Onsager's bound for 46 line charges in a round harmonic trap

46 classical line charges (or point vortices) move in a plane: 15 of kind A (charge q = 1, stiffness s = 1), 3 of kind B (charge q = 3, stiffness s = 2), 3 of kind C (charge q = 1, stiffness s = 3) and 25 of kind D (charge q = 1, stiffness s = 6). A pair at distance r has the energy −qq′ ln r, and the trap gives each particle qsρ²/2, where ρ is its distance from the centre. Enclose the lowest energy E₀.

Bounds are rounded outwards (lower ones down, upper ones up). Percentage gaps come from the printed bounds.

Onsager's idea is to smear each charge over a disc of radius a. By Newton's theorem that can only lower the repulsions, and it adds the self-energy q²(1/8 − ½ ln a). The result is a charged fluid, whose energy is convex in its density, so it can't lie below the fluid's equilibrium.

The fluid. A layer that encloses the charge y balances at ρ² = y/s, and adds (y/2)(1 − ln(y/s)) per unit charge, whose integral is y²(3/8 − ¼ ln(y/s)). Stiffer kinds lie inside, with empty gaps between them.
kind | y | ρ | energy
D | 0 to 25 | 0 to 2.041 | 11.4
C | 25 to 28 | 2.887 to 3.055 | −46.9
B | 28 to 37 | 3.742 to 4.301 | −262.0
A | 37 to 52 | 6.083 to 7.211 | −934.6
The total is −1232.1.

Smearing also raises a particle's trap energy by (1/4)qsa². The two costs are least at a² = q/s, when the disc has the fluid's density, and then total q²(3/8 − ½ ln a). The table uses the unrounded a.
kind | a | cost each | cost in all
A | 1 | 0.375 | 5.6
B | 1.2247 | 2.4627 | 7.4
C | 0.5774 | 0.64965 | 1.9
D | 0.4082 | 0.82294 | 20.6
Subtracting 35.5 gives E₀ ≥ −1267.6.

The best of 300 numerical descents gives −1267.6 ≤ E₀ ≤ −1256.7. Its particles lie at these ρ:
kind | fluid | crystal | 2a | median distance to the nearest particle of any kind
A | 6.08–7.21 | 9 at 6.52–6.55, 6 at 6.71–6.72 | 2.00 | 2.32
B | 3.74–4.30 | 3 at 3.91 | 2.45 | 2.28
C | 2.89–3.06 | 3 at 3.10 | 1.15 | 1.43
D | 0.00–2.04 | 3 at 0.42–0.43, 8 at 0.94–1.13, 14 at 1.64–1.77 | 0.82 | 0.71

Overlapping discs account for 0.2% of the gap (uncertified, from unrounded values): 43 DD pairs within 0.82, the closest at 0.69. The rest is the smeared crystal's energy above the fluid's. Relative to Σq² = 70, the gap is 16%. Other shapes, each at its best size, do no better:
smearing | lower bound | gap
hollow rings | −1271.0 | 20%
Gaussian clouds | −1269.0 | 18%
discs of one radius, 0.604 | −1276.0 | 28%